Single positivity conditions for spinless fermions on a graph of six sites and nine bonds

The c are fermion operators, and n = c†c. There are N particles. Enclose the lowest eigenvalue E₀ of
  H = 4n₁n₂ + 2n₂n₃ + 2n₂n₄ + 4n₃n₄ + 4n₃n₅ + 2n₃n₆ + 4n₄n₅ + 2n₄n₆ + 2n₅n₆ − (c†₁c₂ − c†₂c₃ − c†₂c₄ + c†₃c₄ − c†₃c₅ + c†₃c₆ − c†₄c₅ + c†₄c₆ − c†₅c₆ + h.c.); N = 2

Bounds are rounded outwards (lower ones down, upper ones up). Percentages come from the rounded numbers as printed.

H is unchanged by complex conjugation and the site permutation (3 4). Average the ground state over the group that these generate, and write ≃ between operators that then have equal means. Then H ≃ −2c†₁c₂ + 4c†₂c₃ − 2c†₃c₄ + 4c†₃c₅ − 4c†₃c₆ + 2c†₅c₆ + 4n₁n₂ + 4n₂n₃ + 4n₃n₄ + 8n₃n₅ + 4n₃n₆ + 2n₅n₆. The aim is to write this as a constant plus positive multiples of operators P with ⟨P⟩ ≥ 0. Below, |A|² is A†A. The standard conditions D, Q and G are A†A for A made of cc, c†c† and c†c, while T1 and T2 are A†A + AA† for ccc and c†cc.

With inequalities on single sites and bonds, the operators are
  P₁ = 2 − Σn ≃ 2 − n₁ − n₂ − 2n₃ − n₅ − n₆ (mean 0)
  P₂ = n₁n₂ (D)
  P₃ = |3n₁(1 − n₂) − c†₁c₂|² = 9n₁ + n₂ − 10n₁n₂ − (3c†₁c₂ + h.c.) ≃ 9n₁ + n₂ − 6c†₁c₂ − 10n₁n₂
  P₄ = n₂n₃ (D)
  P₅ = |n₂(1 − n₃) + c†₂c₃|² = n₂ + n₃ − 2n₂n₃ + (c†₂c₃ + h.c.) ≃ n₂ + n₃ + 2c†₂c₃ − 2n₂n₃
  P₆ = |2n₂(1 − n₃) + c†₂c₃|² = 4n₂ + n₃ − 5n₂n₃ + (2c†₂c₃ + h.c.) ≃ 4n₂ + n₃ + 4c†₂c₃ − 5n₂n₃
  P₇ = n₃n₄ (D)
  P₈ = (1 − n₃)(1 − n₄) = 1 − n₃ − n₄ + n₃n₄ ≃ 1 − 2n₃ + n₃n₄ (Q)
  P₉ = |n₃(1 − n₄) − c†₃c₄|² = n₃ + n₄ − 2n₃n₄ − (c†₃c₄ + h.c.) ≃ 2n₃ − 2c†₃c₄ − 2n₃n₄
  P₁₀ = n₃n₅ (D)
  P₁₁ = |n₃(1 − n₅) + c†₃c₅|² = n₃ + n₅ − 2n₃n₅ + (c†₃c₅ + h.c.) ≃ n₃ + n₅ + 2c†₃c₅ − 2n₃n₅
  P₁₂ = n₃n₆ (D)
  P₁₃ = |n₃(1 − n₆) − c†₃c₆|² = n₃ + n₆ − 2n₃n₆ − (c†₃c₆ + h.c.) ≃ n₃ + n₆ − 2c†₃c₆ − 2n₃n₆
  P₁₄ = n₅n₆ (D)
  P₁₅ = |n₅(1 − n₆) + c†₅c₆|² = n₅ + n₆ − 2n₅n₆ + (c†₅c₆ + h.c.) ≃ n₅ + n₆ + 2c†₅c₆ − 2n₅n₆
Then 6H ≃ 18P₁ + 44P₂ + 2P₃ + 50P₄ + 8P₅ + 2P₆ + 31P₇ + 5P₈ + 6P₉ + 72P₁₀ + 12P₁₁ + 48P₁₂ + 12P₁₃ + 24P₁₄ + 6P₁₅ − 41, so E₀ ≥ −41/6 ≥ −6.8334.

Allowing triangles and tetrahedra too, the new operators are
  P₁₆ = (1 − n₁)(1 − n₂) = 1 − n₁ − n₂ + n₁n₂ (Q)
  P₁₇ = |n₁(1 − n₂) − c†₁c₂|² = n₁ + n₂ − 2n₁n₂ − (c†₁c₂ + h.c.) ≃ n₁ + n₂ − 2c†₁c₂ − 2n₁n₂
  P₁₈ = |c†₂ − c†₃ − c†₄|² = 3 − n₂ − n₃ − n₄ + (c†₂c₃ + c†₂c₄ − c†₃c₄ + h.c.) ≃ 3 − n₂ − 2n₃ + 4c†₂c₃ − 2c†₃c₄
  P₁₉ = |2c₂ + c₃ + 2c₄|² = 4n₂ + n₃ + 4n₄ + (2c†₂c₃ + 4c†₂c₄ + 2c†₃c₄ + h.c.) ≃ 4n₂ + 5n₃ + 12c†₂c₃ + 4c†₃c₄
  P₂₀ = n₂n₃n₄ + (1 − n₂)(1 − n₃)(1 − n₄) = 1 − n₂ − n₃ − n₄ + n₂n₃ + n₂n₄ + n₃n₄ ≃ 1 − n₂ − 2n₃ + 2n₂n₃ + n₃n₄ (T1)
  P₂₁ = |c₃ + c₄ + c₅ − c₆|² = n₃ + n₄ + n₅ + n₆ + (c†₃c₄ + c†₃c₅ − c†₃c₆ + c†₄c₅ − c†₄c₆ − c†₅c₆ + h.c.) ≃ 2n₃ + n₅ + n₆ + 2c†₃c₄ + 4c†₃c₅ − 4c†₃c₆ − 2c†₅c₆
  P₂₂ = |c†₃ + c†₄ − c†₅ + c†₆|² = 4 − n₃ − n₄ − n₅ − n₆ − (c†₃c₄ − c†₃c₅ + c†₃c₆ − c†₄c₅ + c†₄c₆ − c†₅c₆ + h.c.) ≃ 4 − 2n₃ − n₅ − n₆ − 2c†₃c₄ + 4c†₃c₅ − 4c†₃c₆ + 2c†₅c₆
  P₂₃ = |c₃ − c₄ + c₅ + c₆|² = n₃ + n₄ + n₅ + n₆ − (c†₃c₄ − c†₃c₅ − c†₃c₆ + c†₄c₅ + c†₄c₆ − c†₅c₆ + h.c.) ≃ 2n₃ + n₅ + n₆ − 2c†₃c₄ + 2c†₅c₆
  P₂₄ = (n₃ + n₄ + n₅ + n₆ − 1)(n₃ + n₄ + n₅ + n₆ − 2) = 2 − 2n₃ − 2n₄ − 2n₅ − 2n₆ + 2n₃n₄ + 2n₃n₅ + 2n₃n₆ + 2n₄n₅ + 2n₄n₆ + 2n₅n₆ ≃ 2 − 4n₃ − 2n₅ − 2n₆ + 2n₃n₄ + 4n₃n₅ + 4n₃n₆ + 2n₅n₆ (consecutive integers)
Then 28H ≃ 140P₂ + 56P₄ + 52P₇ + 12P₉ + 112P₁₀ + 28P₁₆ + 28P₁₇ + 4P₁₈ + 8P₁₉ + 28P₂₀ + 21P₂₁ + 7P₂₂ + 42P₂₃ + 28P₂₄ − 152, so E₀ ≥ −38/7 ≥ −5.4286.

For an upper bound, take the state (unnormalized; a ket lists its sites' occupations, and its own creation operators stand in the order of those sites):
  |110000⟩ − 5|101000⟩ − 5|100100⟩ + 5|100010⟩ − 5|100001⟩ − 3|011000⟩ − 3|010100⟩ + 4|010010⟩ − 4|010001⟩ + |001001⟩ + |000101⟩ on sites 1, 2, 3, 4, 5 and 6, with ⟨c†₁c₂⟩ = 70/153, ⟨c†₂c₃⟩ = ⟨c†₂c₄⟩ = −1/17, ⟨c†₃c₄⟩ = 35/153, ⟨c†₃c₅⟩ = ⟨c†₄c₅⟩ = −37/153, ⟨c†₃c₆⟩ = ⟨c†₄c₆⟩ = 37/153, ⟨c†₅c₆⟩ = −41/153, ⟨n₁n₂⟩ = ⟨n₃n₆⟩ = ⟨n₄n₆⟩ = 1/153, ⟨n₂n₃⟩ = ⟨n₂n₄⟩ = 1/17, ⟨n₃n₄⟩ = ⟨n₃n₅⟩ = ⟨n₄n₅⟩ = ⟨n₅n₆⟩ = 0
This gives −2·(70/153) + 4·(−1/17) − 2·(35/153) + 4·(−37/153) − 4·(37/153) + 2·(−41/153) = −208/51 from the hopping and 8·(1/153) + 4·(1/17) = 44/153 from the interaction. So ⟨H⟩ = −580/153 ≤ −3.7908.

Hence −5.4286 ≤ E₀ ≤ −3.7908, a gap of 40% of the energy that the trial state gains by hopping (4.078). Numerically (uncertified) E₀ ≈ −3.8531, so the lower bound has 96% of the slack.